The order of the levels of the Debye-screened Cornell potential for bottomonium

In the continuum in three dimensions, H = −0.2∇² + V(r), in GeV and GeV⁻¹, for two quarks of mass 5, with V(r) = −0.5e^(−0.4r)/r + 0.5(1 − e^(−0.4r)). A level's label starts with its number of radial nodes plus one. In what order do the lowest levels come, and how short a proof does each step have?

Bounds are rounded outwards (lower ones down, upper ones up), and each staircase's heights away from the curve that it bounds, sometimes with an extra margin. Gaps between levels come from the printed numbers.

At a fixed energy ε, w = √r times the radial function obeys w″ = Qw in the variable ln r, with Q = (ℓ + ½)² + 5r²(V − ε). By Sturm's theorem its zeros count the sector's levels below ε, and raising Q can only remove zeros. So a staircase above Q can prove that one level is below ε, and a staircase below Q that the next is above. The table lists consecutive levels from a validated integration, with the running number of states, not counting spin. It then gives the gap to the next level, between the middles of their intervals and relative to the lower one's binding energy below V(∞) = 0.5, a separating ε, and the fewest steps found for the two staircases, with at most 60 each and round radii.

level | E between | states | gap | ε | steps
1s | 0.0200 and 0.0201 | 1 | 74% | 0.32 | 4 + 3
1p | 0.3767 and 0.3768 | 4 | 20% | 0.389 | 23 + 42
2s | 0.40107 and 0.40108 | 5 | 86% | 0.46 | 8 + 3
1d | 0.48589 and 0.48590 | 10 | 25% | – | none found
2p | 0.48940 and 0.48941 | 13 | 33% | – | none found
3s | 0.492944 and 0.492945 | 14 | – | – | –

Two of these pairs of staircases are written out below. On a step of height ±k², let a be k times its length in ln r. Then y = w′/w becomes k(y + k tanh a)/(k + y tanh a) for +k², and k(y − k tan a)/(k + y tan a) for −k². A finite first step starts w at y = k, and the last step adds a zero if it's entered with y < −k. A wall is an infinitely high step, which starts w at zero or ends the count. Each row gives the radius where a step ends, its height (proved in interval arithmetic), a, the new y and the zeros so far. The proof itself uses unrounded a and y.

For 1s < 0.32, Q = 0.05(5 + 18r²) − 2.5r(1 + r)e^(−0.4r), and a staircase above Q must give at least one zero:
r | height | a | y | zeros
0.61 | 0.26 | – | 0.5099 | 0
2.8 | −1.33 | 1.757 | −4.934 | 0
5 | 12.61 | 2.059 | 4.339 | 1
∞ | wall | – | – | 1

For 1p > 0.32, Q = 0.45(5 + 2r²) − 2.5r(1 + r)e^(−0.4r), and a staircase below Q must give no zeros:
r | height | a | y | zeros
0.72 | 0.395 | – | 0.6285 | 0
3.6 | −0.969 | 1.584 | −1.589 | 0
∞ | 4.105 | – | k ≈ 2.026 | 0

For 2s < 0.46, Q = 0.05(5 + 4r²) − 2.5r(1 + r)e^(−0.4r), and a staircase above Q must give at least two zeros:
r | height | a | y | zeros
0.23 | 0.26 | – | 0.5099 | 0
0.46 | −0.38 | 0.4273 | 0.1665 | 0
0.76 | −1.1 | 0.5266 | −0.4058 | 0
2.2 | −2.1 | 1.540 | 5.858 | 1
4.4 | −6.08 | 1.709 | −1.467 | 1
6 | −2.07 | 0.4462 | −4.209 | 1
9.4 | 12.24 | 1.571 | 9.678 | 2
∞ | wall | – | – | 2

For 1d > 0.46, Q = 0.05(125 + 4r²) − 2.5r(1 + r)e^(−0.4r), and a staircase below Q must give no zeros:
r | height | a | y | zeros
1.7 | 1.01 | – | 1.005 | 0
5.9 | −1.05 | 1.275 | −0.5589 | 0
∞ | 3.6 | – | k ≈ 1.897 | 0